Raising a lower bound with T1 and T2 operators, a few at a time: two C–H σ bonds of the molecule CB1CO1

The molecule C₂H₅BO (SMILES CB1CO1, with its heavy atoms numbered from the left). Bond lengths in Å: C1–H5, C1–H7 1.09. We keep 4 electrons in 4 localized RHF/6-31G orbitals, and freeze the other 26. Filled in the mean field: 1 = σ(C1–H5), 2 = σ(C1–H7). Empty: 3 = σ*(C1–H5), 4 = σ*(C1–H7).

Let a_p and b_p remove an up and a down electron from orbital p, and E_pq = a_p†a_q + b_p†b_q. Then H = Σ h_pq E_pq + ½ Σ (pq|rs) (E_pq E_rs − δ_qr E_ps) is defined by these rounded integrals, with h_pq = h_qp and (pq|rs) = (qp|rs) = (rs|pq). Any others are set to zero. That can drop small repulsion integrals. With that and the rounding, this H is only a model of the active space. Energies are in millihartree.
h11 = −2130, h22 = −2130, h33 = −1280, h44 = −1280, h12 = −146, h13 = −162, h14 = −58, h23 = −58, h24 = −162, h34 = −27
(11|11) = 665, (11|22) = 409, (11|33) = 626, (11|44) = 416, (22|22) = 665, (22|33) = 416, (22|44) = 626, (33|33) = 636, (33|44) = 423, (44|44) = 636
(12|12) = 20, (13|13) = 156, (14|14) = 20, (23|23) = 20, (24|24) = 156, (34|34) = 20
(11|12) = 23, (11|13) = −8, (11|14) = 13, (11|23) = 25, (11|24) = 94, (11|34) = 8, (22|12) = 23, (22|13) = 94, (22|14) = 25, (22|23) = 13, (22|24) = −8, (22|34) = 8, (33|12) = 17, (33|13) = −18, (33|14) = 9, (33|23) = 19, (33|24) = 100, (33|34) = 3, (44|12) = 17, (44|13) = 100, (44|14) = 19, (44|23) = 9, (44|24) = −18, (44|34) = 3
(12|13) = 5, (12|14) = 18, (12|23) = 18, (12|24) = 5, (12|34) = 16, (13|14) = 3, (13|23) = −3, (13|24) = 40, (13|34) = −3, (14|23) = 16, (14|24) = −3, (14|34) = 18, (23|24) = 3, (23|34) = 18, (24|34) = −3

E₀ is the lowest energy of this finite-basis H for N↑ = 2 up and N↓ = 2 down electrons. Write u_p = a_p†a_p and d_p = b_p†b_p for the occupations. ⟨H⟩ is linear in the moments, the expectation values of normal-ordered products, which make up the reduced density matrices (RDMs). As H is real, we can take the state to be real, so that a product and its adjoint have the same moment. We also average every state over exchanging up and down, so that ⟨d1⟩ = ⟨u1⟩ and so on. Minimizing ⟨H⟩ over all values of the moments that meet a chosen set of necessary conditions is a semidefinite program, and gives a lower bound (the variational 2-RDM method, or bootstrap).

The N-representability conditions that we impose are:
- Sum rules: ⟨(N↑ − 2)X⟩ = ⟨(N↓ − 2)X⟩ = 0, where X is 1, a_p†a_q or b_p†b_q.
- The square O†O has ⟨O†O⟩ ≥ 0 for every real combination O of the operators in a chosen basis, so that their moment matrix ⟨A†B⟩ is positive semidefinite. It has a block for each way of changing N↑ and N↓, up to exchanging them: a†a (with b†b and 1), a†b, aa, ba, a†a†, a†b†, a and a†. Complete blocks give the P (pair), Q (hole pair) and G (particle–hole) conditions.

For a cubic operator O, the three-body terms cancel in the anticommutator {O†, O} = O†O + OO†, which we take as its square. So ⟨{O†, O}⟩ ≥ 0 is one more condition on the same moments (Erdahl). Cubic operators in the basis get blocks of their own, with entries ⟨{A†, B}⟩. The blocks are a†aa (with b†ba) and b†aa, which if complete give the T2 condition, and aaa and baa, which give T1.

This H is small enough to diagonalize, so we do that first. To make a trial state, we take the main kets of the exact lowest state, and optimize and round their amplitudes. This trial state, which we don't normalize, gives an upper bound. In its kets, pq creates the singlet pair a_p†b_q† + a_q†b_p†, and pp creates a_p†b_p†.
ψ = 1000|11 22⟩ − 91|11 44⟩ − 91|22 33⟩ + 13|12 34⟩ + 9|33 44⟩ − 8|11 33⟩ − 8|22 44⟩ − 7|13 24⟩ − 6|12 33⟩ − 6|12 44⟩
Its energy is U ≈ −5625.059, and its correlation energy, counted from its first ket, is 31. The orbitals hold 1.98, 1.98, 0.02 and 0.02 electrons. By the gap we mean U minus the lower bound, and by a gain or loss a rise or fall of the lower bound. We also use E₀ to judge our progress and decide when to stop.

We start with every linear and quadratic operator in the basis. The bound is then −5626.133.

At each step we look for single operators or small groups that would rule out the current minimizer, and shortlist them, mainly by cheap estimates that use ψ. We try each candidate by solving again, and keep the one that raises the bound most per operator. Those that we show or work through are picked afterwards: the winner, and a sample that favours large gains and violations. Choices are made before rounding, and ties or very near ties are broken arbitrarily. Gains, losses and computed bounds follow from the rounded gaps, so a very small gain or loss shows as zero. Moments, matrix entries, weights and other diagnostics are each rounded from unrounded values, so they can disagree in the last digits, or show as zero when small. Numbers are computed in floating point unless they are called proved. Proved bounds are rounded outwards, and the windows between them come from the printed numbers, as do percentages. By the minimizer we mean the optimal moments, taken near their analytic centre if they aren't unique.

The dual solution is a certificate: it writes ⟨H⟩ as the bound plus nonnegative terms, such as weighted squares. A term's slack is its value in ψ, so the slacks add up to the gap and show where the bound, or ψ, falls short. In a tight certificate, an operator's square can therefore have a large weight only if the operator nearly annihilates ψ. A certificate's split into squares isn't unique, so squares that we quote in different places can come from different splits. In tables, O combines the new operators, and perhaps some already in the basis, so that its square has a negative average at the minimizer.

Step 1. The gap is 1.074. We try 22 candidates, and show 10.
add | O | ⟨{O†, O}⟩ | in ψ | gain
a2†a3a1, b1†b2a3, b4†b3a3 | a2†a3a1 − 0.2 b4†b3a3 + 0.1 b1†b2a3 | −0.00072 | 0.00015 | 0.547
a2†a3a1, b4†b3a3 | a2†a3a1 − 0.2 b4†b3a3 | −0.00039 | 0.00026 | 0.177
a3†a4a2, b1†b2a2 | a3†a4a2 + 0.2 b1†b2a2 | −0.00040 | 0.00025 | 0.178
a3†a4a2, b1†b2a2, b4†b3a2 | a3†a4a2 + 0.2 b1†b2a2 − 0.1 b4†b3a2 | −0.00072 | 0.00013 | 0.571
b1†a3a2, b2†a3a1, b2†a4a2 | b2†a4a2 − 0.9 b2†a3a1 − 0.3 b1†a3a2 | −0.0014 | 0.00017 | 0.601
b3†a3a1, b4†a4a1, b4†a3a2 | b3†a3a1 − 0.9 b4†a4a1 − 0.4 b4†a3a2 | −0.0015 | 0.00007 | 0.445
b3†a3a1, b4†a3a2 | b3†a3a1 − 0.2 b4†a3a2 | −0.00044 | 0.000056 | 0.204
b3†a4a1, b3†a3a2, b4†a4a2 | b4†a4a2 − 0.9 b3†a3a2 − 0.4 b3†a4a1 | −0.0015 | 0.00007 | 0.445
b2a3a1, b1a4a1, b2a4a2 | b2a3a1 − 0.9 b2a4a2 + 0.3 b1a4a1 | −0.0014 | 0.00017 | 0.601
b4a4a1, b3a4a2 | b3a4a2 + 0.2 b4a4a1 | −0.00044 | 0.000056 | 0.204
We keep b1†a3a2, b2†a3a1 and b2†a4a2. Since b1†a3a2 puts an electron into the nearly full σ(C1–H5), and its adjoint puts an electron into the nearly full σ(C1–H7), both nearly annihilate ψ, and its square averages to only 0.016 there. The new certificate has b1†a3a2 in the square of b2†a4a2 − 0.96 b2†a3a1 − 0.26 b1†a3a2, with weight 538.

Step 2. The gap is 0.473. We try 23 candidates, and show 8.
(a) The minimizer has ⟨u2u3⟩ = 0.0081 (0.0086 in ψ) and ⟨a1†a4†a3a2⟩ = −0.0041 (−0.0036 in ψ; coefficient −96 in ⟨H⟩, counting every term with this moment). For A = b1a3a2 and B = b1a4a1,
⟨{A†, A}⟩ = 1 − ⟨u1⟩ − ⟨u2⟩ − ⟨u3⟩ + ⟨u1d2⟩ + ⟨u1d3⟩ + ⟨u2u3⟩ = 0.00050
⟨{A†, B}⟩ = ⟨a1†a4†a3a2⟩ = −0.0041, ⟨{B†, B}⟩ = 1 − 2⟨u1⟩ − ⟨u4⟩ + ⟨u1u4⟩ + ⟨u1d1⟩ + ⟨u1d4⟩ = 0.0157
So O = A + 0.3B has ⟨{O†, O}⟩ = −0.00055, against 0.00018 in ψ.
Adding b1a4a1 and b1a3a2 gains 0.084, though neither helps alone.
(b) The minimizer has ⟨u2u3⟩ = 0.0081 (0.0086 in ψ) and ⟨a3†b4†b3a4⟩ = 0.0001 (0.0005 in ψ; coefficient 40 in ⟨H⟩). For A = b4a3a2, B = b3a4a2 and C = b4a4a1,
⟨{A†, A}⟩ = 1 − ⟨u2⟩ − ⟨u3⟩ − ⟨u4⟩ + ⟨u2u3⟩ + ⟨u2d4⟩ + ⟨u3d4⟩ = 0.0007
⟨{A†, B}⟩ = ⟨a3†b4†b3a4⟩ = 0.0001, ⟨{B†, B}⟩ = 1 − ⟨u2⟩ − ⟨u3⟩ − ⟨u4⟩ + ⟨u2u4⟩ + ⟨u2d3⟩ + ⟨u3d4⟩ = 0.0006
⟨{A†, C}⟩ = ⟨a1†a4†a3a2⟩ = −0.0041, ⟨{B†, C}⟩ = ⟨a1†b4†b3a2⟩ = −0.0026, ⟨{C†, C}⟩ = 1 − ⟨u1⟩ − 2⟨u4⟩ + ⟨u1u4⟩ + ⟨u1d4⟩ + ⟨u4d4⟩ = 0.016
So O = A + 0.6B + 0.3C has ⟨{O†, O}⟩ = −0.00092, against 0.000007 in ψ.
Adding b4a4a1, b4a3a2 and b3a4a2 gains 0.099, though none of them helps alone.
(c) The minimizer has ⟨u1u4⟩ = 0.0081 (0.0086 in ψ) and ⟨a1†a4†a3a2⟩ = −0.0041 (−0.0036 in ψ; coefficient −96 in ⟨H⟩). For A = b1†a4a1 and B = b1†a3a2,
⟨{A†, A}⟩ = ⟨u1⟩ + ⟨u1u4⟩ − ⟨u1d1⟩ − ⟨u1d4⟩ = 0.00050
⟨{A†, B}⟩ = ⟨a1†a4†a3a2⟩ = −0.0041, ⟨{B†, B}⟩ = ⟨u1⟩ − ⟨u1d2⟩ − ⟨u1d3⟩ + ⟨u2u3⟩ = 0.0157
So O = A + 0.3B has ⟨{O†, O}⟩ = −0.00055, against 0.00018 in ψ.
Adding b1†a4a1 gains 0.088.
Gains from other candidates: b3†a4a3 → 0.030; b4†a3a1 → 0.004; b4a3a1, b3a4a1 and b3a3a2 → 0.104; b2a4a1 and b2a3a2 → 0.081; b2a4a1, b2a3a2 and b1a4a2 → 0.086.
We keep b1†a4a1, which takes two electrons from σ(C1–H5) and σ*(C1–H7) and puts one into σ(C1–H5).

Step 3. The gap is 0.385. We try 25 candidates, and show 9.
Slack in each block or other part of the certificate, leaving out any that rounds to zero: a†a 0.212, a†b 0.018, aa 0.018, ba 0.021, a†a† 0.019, a†b† 0.014, b†aa 0.083.
Terms with most slack, taking at most one from each block: the square of u4 + d4 + 0.99 u2 − 1.99 + … with weight 179 has 0.10; the square of b2†a4a2 − 0.71 b2†a3a1 − 0.41 b1†a4a1 − 0.34 b1†a3a2 with weight 482 has 0.08.
(a) The minimizer has ⟨u2d3⟩ = 0.00818 (0.00838 in ψ). For A = b2a4a3,
⟨{A†, A}⟩ = 1 − ⟨u2⟩ − ⟨u3⟩ − ⟨u4⟩ + ⟨u2d3⟩ + ⟨u2d4⟩ + ⟨u3u4⟩ = −0.000045
So O = A has ⟨{O†, O}⟩ = −0.000045, against 0.00010 in ψ.
Adding b2a4a3 gains 0.005.
(b) The minimizer has ⟨u3d4⟩ = 0.0011 (0.0006 in ψ). For A = b3†a4a3 and B = b2†a3a1,
⟨{A†, A}⟩ = ⟨u3⟩ + ⟨u3u4⟩ − ⟨u3d3⟩ − ⟨u3d4⟩ = 0.00000
⟨{A†, B}⟩ = ⟨a1†b3†b2a4⟩ = −0.00029, ⟨{B†, B}⟩ = ⟨u2⟩ + ⟨u1u3⟩ − ⟨u1d2⟩ − ⟨u2d3⟩ = 0.00013
So O = A + 0.8B has ⟨{O†, O}⟩ = −0.00038, against 0.000001 in ψ.
Adding b3†a4a3 gains 0.066.
Gains from other candidates: b2†a2a1 → 0.008; b3†a4a1, b3†a3a2 and b4†a4a2 → 0.042; b3†a4a2 → 0.005; b4†a4a2 → 0.006; b4†a4a3 → 0.004; b3a3a1, b3a4a2 and b2a4a3 → 0.062; b4a4a1 and b2a4a3 → 0.055.
We keep b3†a4a3, which takes two electrons from σ*(C1–H5) and σ*(C1–H7) and puts one into σ*(C1–H5).

Step 4. The gap is 0.319. We try 24 candidates, and show 7.
The minimizer has ⟨a1†a4†a3a2⟩ = −0.0040 (−0.0036 in ψ; coefficient −96 in ⟨H⟩) and ⟨a1†b4†b3a2⟩ = −0.0027 (−0.0023 in ψ; coefficient 64 in ⟨H⟩). For A = b1†a4a1, B = b2†a4a2, C = b1†a3a2 and D = b4†a2a1,
⟨{A†, A}⟩ = ⟨u1⟩ + ⟨u1u4⟩ − ⟨u1d1⟩ − ⟨u1d4⟩ = 0.00098
⟨{A†, B}⟩ = −⟨a1†b2†b1a2⟩ = −0.00067, ⟨{B†, B}⟩ = ⟨u2⟩ + ⟨u2u4⟩ − ⟨u2d2⟩ − ⟨u2d4⟩ = 0.00045
⟨{A†, C}⟩ = ⟨a1†a4†a3a2⟩ = −0.00397, ⟨{B†, C}⟩ = −⟨a1†b4†b3a2⟩ = 0.00269, ⟨{C†, C}⟩ = ⟨u1⟩ − ⟨u1d2⟩ − ⟨u1d3⟩ + ⟨u2u3⟩ = 0.0161
⟨{A†, D}⟩ = −⟨a1†b2†b4a4⟩ = −0.0088, ⟨{B†, D}⟩ = ⟨a1†b2†b4a4⟩ = 0.0088, ⟨{C†, D}⟩ = ⟨a1†b1†b4a3⟩ = 0.000, ⟨{D†, D}⟩ = ⟨u4⟩ + ⟨u1u2⟩ − ⟨u1d4⟩ − ⟨u2d4⟩ = 0.98
So O = A − B + 0.4C + 0.02D has ⟨{O†, O}⟩ = −0.00029, against 0.00023 in ψ.
Adding b4†a2a1 gains 0.054.
Other candidates:
add | O | ⟨{O†, O}⟩ | in ψ | gain
b1†a2a1, b3†a4a1, b4†a4a2 | b4†a4a2 + 0.8 b1†a2a1 − 0.1 b3†a4a1 | −0.00046 | 0.000006 | 0.055
b1†a2a1, b4†a4a2 | b1†a2a1 + 0.7 b4†a4a2 | −0.00033 | 0.000009 | 0.029
b3†a4a1, b3†a3a2, b4†a4a2 | b4†a4a2 − 0.9 b3†a3a2 − 0.4 b3†a4a1 | −0.00053 | 0.000069 | 0.076
b3†a4a2 | b1†a4a1 + 0.5 b3†a4a2 + 0.25 b1†a3a2 | −0.000054 | 0.00013 | 0.003
b4†a3a1 | b1†a4a1 − 0.5 b4†a3a1 + 0.25 b1†a3a2 | −0.000090 | 0.00013 | 0.012
b4a2a1, b1a4a2 | b4a2a1 − 0.6 b1a4a2 | −0.00033 | 0.000027 | 0.017
We keep b4†a2a1, which takes two electrons from σ(C1–H5) and σ(C1–H7) and puts one into σ*(C1–H7).

Step 5. The gap is 0.265. We try 25 candidates, and show 9.
Terms with most slack: the square of a1†a3 + b1†b3 − 0.82 a2†a4 − 1.32 + … with weight 201 has 0.07; the square of b2†a4a2 − 0.49 b2†a3a1 − 0.35 b1†a4a1 − 0.28 b1†a3a2 + … with weight 654 has 0.05.
(a) The minimizer has ⟨d2a1†a2⟩ = 0.0010 (0.0006 in ψ; coefficient 92 in ⟨H⟩). For A = b2†a4a2, B = b1†a3a2, C = b2†a4a1 and D = b4†a2a1,
⟨{A†, A}⟩ = ⟨u2⟩ + ⟨u2u4⟩ − ⟨u2d2⟩ − ⟨u2d4⟩ = 0.000426
⟨{A†, B}⟩ = −⟨a1†b4†b3a2⟩ = 0.00250, ⟨{B†, B}⟩ = ⟨u1⟩ − ⟨u1d2⟩ − ⟨u1d3⟩ + ⟨u2u3⟩ = 0.0160
⟨{A†, C}⟩ = ⟨u4a1†a2⟩ − ⟨d2a1†a2⟩ = −0.00037, ⟨{B†, C}⟩ = 0, ⟨{C†, C}⟩ = ⟨u2⟩ + ⟨u1u4⟩ − ⟨u1d2⟩ − ⟨u2d4⟩ = 0.0161
⟨{A†, D}⟩ = ⟨a1†b2†b4a4⟩ = 0.0060, ⟨{B†, D}⟩ = ⟨a1†b1†b4a3⟩ = 0.001, ⟨{C†, D}⟩ = −⟨a2†b2†b4a4⟩ = 0.090, ⟨{D†, D}⟩ = ⟨u4⟩ + ⟨u1u2⟩ − ⟨u1d4⟩ − ⟨u2d4⟩ = 0.98
So O = A − 0.15B + 0.12C − 0.02D has ⟨{O†, O}⟩ = −0.000095, against 0.000032 in ψ.
Adding b2†a4a1 gains 0.079.
(b) The minimizer has ⟨u1a2†a3⟩ = −0.00020 (0.00000 in ψ; coefficient 80 in ⟨H⟩). For A = b2†a2a1, B = b2†a3a1 and C = b1†a3a2,
⟨{A†, A}⟩ = ⟨u2⟩ + ⟨u1u2⟩ − ⟨u1d2⟩ − ⟨u2d2⟩ = −0.00001
⟨{A†, B}⟩ = ⟨u1a2†a3⟩ − ⟨d2a2†a3⟩ = −0.00008, ⟨{B†, B}⟩ = ⟨u2⟩ + ⟨u1u3⟩ − ⟨u1d2⟩ − ⟨u2d3⟩ = 0.00011
⟨{A†, C}⟩ = ⟨a1†b1†b3a2⟩ = −0.0001, ⟨{B†, C}⟩ = −⟨a1†b1†b2a2⟩ = −0.0013, ⟨{C†, C}⟩ = ⟨u1⟩ − ⟨u1d2⟩ − ⟨u1d3⟩ + ⟨u2u3⟩ = 0.016
So O = A + 0.9B + 0.1C has ⟨{O†, O}⟩ = −0.00016, against 0.00010 in ψ.
Adding b2†a2a1 gains 0.006.
Gains from other candidates: b1†a2a1 → 0.005; b1†a4a2 → 0.012; b3†a4a1 and b3†a3a2 → 0.022; b3†a4a1 and b4†a4a2 → 0.044; b4†a3a1 → 0.010; b4†a4a3 → 0.027; b4a2a1 and b1a4a2 → 0.011.
We keep b2†a4a1, which takes two electrons from σ(C1–H5) and σ*(C1–H7) and puts one into σ(C1–H7). Since b2†a4a1 puts an electron into the nearly full σ(C1–H7), and its adjoint puts an electron into the nearly full σ(C1–H5), both nearly annihilate ψ, and its square averages to only 0.016 there. The new certificate has b2†a4a1 in the square of b2†a4a2 − 0.27 b1†a4a1 − 0.21 b1†a3a2 + 0.08 b2†a4a1 + …, with weight 879, and its cross terms with b2†a4a1 supply 40 of the coefficient 92 of ⟨d1a1†a2⟩ in ⟨H⟩.

Step 6. The gap is 0.186. We try 24 candidates, and show 7.
Terms with most slack: the square of a2†a4 + b2†b4 − 0.82 a1†a3 + 1.29 + … with weight 187 has 0.062.
add | O | ⟨{O†, O}⟩ | in ψ | gain
b1†a2a1 | b2†a3a1 − 0.7 b1†a2a1 + 0.1 b1†a3a2 | −0.000061 | 0.000050 | 0.003
b1†a2a1, b4†a4a2 | b1†a2a1 + 0.7 b4†a4a2 | −0.00035 | 0.000009 | 0.043
b1†a4a2 | b1†a4a1 + 0.9 b1†a4a2 + 0.25 b1†a3a2 + 0.01 b4†a2a1 | −0.00022 | 0.000026 | 0.018
b3†a3a2 | b2†a4a2 − 0.2 b3†a3a2 − 0.15 b1†a3a2 + 0.07 b2†a4a1 − 0.01 b4†a2a1 | −0.000050 | 0.000038 | 0.013
b4†a3a1 | b3†a4a3 + 0.6 b4†a3a1 − 0.1 b1†a3a2 | −0.00013 | 0.000079 | 0.023
b4†a4a3 | b4†a4a3 + 0.1 b2†a4a1 | −0.00011 | 0.000009 | 0.036
b4a2a1, b1a3a1 | b4a2a1 + 0.4 b1a3a1 | −0.00010 | 0.000028 | 0.029
We keep b4†a4a3, which takes two electrons from σ*(C1–H5) and σ*(C1–H7) and puts one into σ*(C1–H7). The new certificate has b4†a4a3 in the square of b4†a4a3 − 0.42 b3†a4a3 − 0.31 b2†a3a1 + 0.31 b1†a4a1 + …, with weight 272.

Step 7. The gap is 0.150. We try 23 candidates, and show 10.
Slack by part: a†a 0.099, a†b 0.007, ba 0.014, a†b† 0.022, b†aa 0.008.
(a) For A = b2a4a3 and B = b4a3a2,
⟨{A†, A}⟩ = 1 − ⟨u2⟩ − ⟨u3⟩ − ⟨u4⟩ + ⟨u2d3⟩ + ⟨u2d4⟩ + ⟨u3u4⟩ = 0.00001
⟨{A†, B}⟩ = −⟨a2†b4†b2a4⟩ = −0.00027, ⟨{B†, B}⟩ = 1 − ⟨u2⟩ − ⟨u3⟩ − ⟨u4⟩ + ⟨u2u3⟩ + ⟨u2d4⟩ + ⟨u3d4⟩ = 0.0008
So O = A + 0.3B has ⟨{O†, O}⟩ = −0.000080, against 0.0000020 in ψ.
Adding b4a3a2 and b2a4a3 gains 0.016, though neither helps alone.
(b) The minimizer has ⟨a2†a4⟩ = −0.0004 (0.0000 in ψ; coefficient −648 in ⟨H⟩). For A = b3†a4a3, B = b2†a4a2 and C = b4†a4a2,
⟨{A†, A}⟩ = ⟨u3⟩ + ⟨u3u4⟩ − ⟨u3d3⟩ − ⟨u3d4⟩ = 0.000077
⟨{A†, B}⟩ = −⟨a2†b3†b2a3⟩ = 0.00016, ⟨{B†, B}⟩ = ⟨u2⟩ + ⟨u2u4⟩ − ⟨u2d2⟩ − ⟨u2d4⟩ = 0.00041
⟨{A†, C}⟩ = −⟨a2†b3†b4a3⟩ = 0.00015, ⟨{B†, C}⟩ = ⟨a2†a4⟩ − ⟨d2a2†a4⟩ − ⟨d4a2†a4⟩ = −0.00009, ⟨{C†, C}⟩ = ⟨u4⟩ + ⟨u2u4⟩ − ⟨u2d4⟩ − ⟨u4d4⟩ = 0.00036
So O = A − 0.4B − 0.4C has ⟨{O†, O}⟩ = −0.000077, against 0.000071 in ψ.
Adding b4†a4a2 gains 0.022.
(c) The minimizer has ⟨a1†b4†b1a4⟩ = −0.00039 (−0.00018 in ψ; coefficient 40 in ⟨H⟩). For A = b4†a4a3 and B = b1†a3a1,
⟨{A†, A}⟩ = ⟨u4⟩ + ⟨u3u4⟩ − ⟨u3d4⟩ − ⟨u4d4⟩ = 0.00008
⟨{A†, B}⟩ = ⟨a1†b4†b1a4⟩ = −0.00039, ⟨{B†, B}⟩ = ⟨u1⟩ + ⟨u1u3⟩ − ⟨u1d1⟩ − ⟨u1d3⟩ = 0.00047
So O = A + 0.6B has ⟨{O†, O}⟩ = −0.00022, against 0.000027 in ψ.
Adding b1†a3a1 gains 0.008.
Gains from other candidates: b1†a4a2 → 0.016; b3†a3a1 → 0.003; b3†a4a1 and b4†a4a2 → 0.042; b3†a3a2 → 0.008; b4†a3a1 → 0.019; b4†a4a1 → 0.001; b4†a3a2 → 0.003.
We keep b4†a4a2, which takes two electrons from σ(C1–H7) and σ*(C1–H7) and puts one into σ*(C1–H7). The new certificate has b4†a4a2 in the square of b2†a4a2 − 0.25 b3†a4a3 − 0.17 b1†a3a2 + 0.15 b4†a4a2 + …, with weight 894, and its cross terms with b4†a4a2 supply 69 of the coefficient 72 of ⟨a2†b3†b4a3⟩ in ⟨H⟩.

Step 8. The gap is 0.128. We try 24 candidates, and show 9.
Terms with most slack: the square of a1†a3 + b1†b3 − 0.66 a2†a4 − 1.11 + … with weight 154 has 0.045; the square of a2†b4† − a4†b2† + 0.77 a1†b3† − 0.77 a3†b1† + … with weight 90 has 0.011.
add | O | ⟨{O†, O}⟩ | in ψ | gain
b1†a2a1 | b1†a2a1 + 0.7 b4†a4a2 | −0.00012 | 0.000009 | 0.007
b1†a3a1 | b4†a4a3 + 0.6 b1†a3a1 | −0.00014 | 0.000027 | 0.003
b1†a4a2 | b1†a4a2 + 0.1 b2†a4a1 | −0.000062 | 0.0000024 | 0.021
b3†a4a1 | b3†a4a3 − 0.9 b4†a4a2 − 0.4 b2†a4a2 + 0.15 b3†a4a1 | −0.00013 | 0.000027 | 0.020
b3†a4a1, b4†a3a1 | b4†a3a1 + 0.8 b3†a4a3 + 0.1 b3†a4a1 | −0.00016 | 0.00012 | 0.034
b4†a3a1 | b3†a4a3 + 0.7 b4†a3a1 − 0.6 b1†a4a1 − 0.2 b1†a3a2 | −0.00015 | 0.00012 | 0.010
b1a3a1, b2a3a2 | b1a3a1 − 0.1 b2a3a2 | −0.000062 | 0.0000024 | 0.015
b4a3a2, b2a4a3 | b2a4a3 + 0.3 b4a3a2 | −0.000070 | 0.0000020 | 0.015
b3a4a2, b2a4a3 | b2a4a3 + 0.4 b3a4a2 | −0.000059 | 0.0000064 | 0.008
We keep b1†a4a2, which takes two electrons from σ(C1–H7) and σ*(C1–H7) and puts one into σ(C1–H5).

Step 9. The gap is 0.107. We try 22 candidates, and show 7.
(a) The minimizer has ⟨a2†a4⟩ = −0.0006 (0.0000 in ψ; coefficient −648 in ⟨H⟩). For A = b4†a4a2, B = b3†a4a3, C = b2†a4a2 and D = b3†a4a1,
⟨{A†, A}⟩ = ⟨u4⟩ + ⟨u2u4⟩ − ⟨u2d4⟩ − ⟨u4d4⟩ = 0.00036
⟨{A†, B}⟩ = −⟨a2†b3†b4a3⟩ = 0.000070, ⟨{B†, B}⟩ = ⟨u3⟩ + ⟨u3u4⟩ − ⟨u3d3⟩ − ⟨u3d4⟩ = 0.00011
⟨{A†, C}⟩ = ⟨a2†a4⟩ − ⟨d2a2†a4⟩ − ⟨d4a2†a4⟩ = −0.00005, ⟨{B†, C}⟩ = −⟨a2†b3†b2a3⟩ = 0.00018, ⟨{C†, C}⟩ = ⟨u2⟩ + ⟨u2u4⟩ − ⟨u2d2⟩ − ⟨u2d4⟩ = 0.00043
⟨{A†, D}⟩ = −⟨a1†b4†b3a2⟩ = 0.00238, ⟨{B†, D}⟩ = ⟨u4a1†a3⟩ − ⟨d3a1†a3⟩ = −0.00024, ⟨{C†, D}⟩ = −⟨a1†b2†b3a2⟩ = 0.00007, ⟨{D†, D}⟩ = ⟨u3⟩ + ⟨u1u4⟩ − ⟨u1d3⟩ − ⟨u3d4⟩ = 0.0164
So O = A − 0.8B + 0.4C − 0.2D has ⟨{O†, O}⟩ = −0.00015, against 0.000068 in ψ.
Adding b3†a4a1 gains 0.031.
(b) For A = b1†a2a1 and B = b4†a4a2,
⟨{A†, A}⟩ = ⟨u1⟩ + ⟨u1u2⟩ − ⟨u1d1⟩ − ⟨u1d2⟩ = 0.000116
⟨{A†, B}⟩ = ⟨a1†b4†b1a4⟩ = −0.000248, ⟨{B†, B}⟩ = ⟨u4⟩ + ⟨u2u4⟩ − ⟨u2d4⟩ − ⟨u4d4⟩ = 0.00036
So O = A + 0.6B has ⟨{O†, O}⟩ = −0.000052, against 0.0000013 in ψ.
Adding b1†a2a1 gains 0.009.
Gains from other candidates: b2†a2a1 → 0.002; b2†a4a3 → 0.002; b4†a4a1 → 0.001; b3a2a1, b4a3a1 and b3a3a2 → 0.004; b3a4a1, b3a3a2 and b2a4a2 → 0.002.
We keep b3†a4a1, which takes two electrons from σ(C1–H5) and σ*(C1–H7) and puts one into σ*(C1–H5).

With 11 operators added, the bound is −5625.135 and the gap is 0.076. We stop here, because little is left to gain in this way.

Gains from completing one block: a†aa → 0.065; b†aa → 0.041; aaa → 0.000; baa → 0.041.
Completing every cubic block would leave a gap of 0.011.

To see which of the first 8 choices still matter, we take each out of the final basis in turn:
operators | gain when added | loss if removed now
b1†a3a2, b2†a3a1, b2†a4a2 | 0.601 | 0.596
b1†a4a1 | 0.088 | 0.298
b3†a4a3 | 0.066 | 0.005
b4†a2a1 | 0.054 | 0.141
b2†a4a1 | 0.079 | 0.079
b4†a4a3 | 0.036 | 0.038
b4†a4a2 | 0.022 | 0.055
b1†a4a2 | 0.021 | 0.032

The sum-of-squares certificate for the conditions that we chose, rounded to rational numbers and verified in exact arithmetic, proves E₀ ≥ −5625.135. These are some of its main squares:
weight | operator | slack
546 | a2†b2† + 0.22 a1†b1† + 0.1 a1†b2† + 0.1 a2†b1† + … | 0.004
477 | a1†b1† + 0.09 a3†b3† + 0.06 a1†b2† + 0.06 a2†b1† + … | 0.004
317 | b2†b4 + 0.49 a2†a4 + 0.42 b1†b3 + 0.25 a1†a4 + … | 0.019
260 | a1†a3 + 0.6 b1†b3 + 0.37 a2†a4 − 0.46 + … | 0.018
1014 | b1†a4a1 + 0.22 b1†a3a2 + 0.15 b1†a4a2 − 0.05 b2†a4a1 + … | 0.002
938 | b2†a4a2 + 0.34 b4†a4a2 − 0.14 b1†a3a2 + 0.07 b2†a4a1 + … | 0.0004
To see why a1†b1† and a3†b3† go together, note that a1†b1†|22 33⟩ = a3†b3†|11 22⟩. These kets have amplitudes −91 and 1000 in ψ, so they cancel in a1†b1† + 0.091 a3†b3†. Its square averages to 0.000064 in ψ, against 0.0083 for a1†b1† alone.

With the trial state, we have proved −5625.135 ≤ E₀ ≤ −5625.058, a window of 0.077, or 0.25% of ψ's correlation energy. Our earlier diagonalization gave E₀ ≈ −5625.070, so the lower bound is off by 0.065 and the upper by 0.012.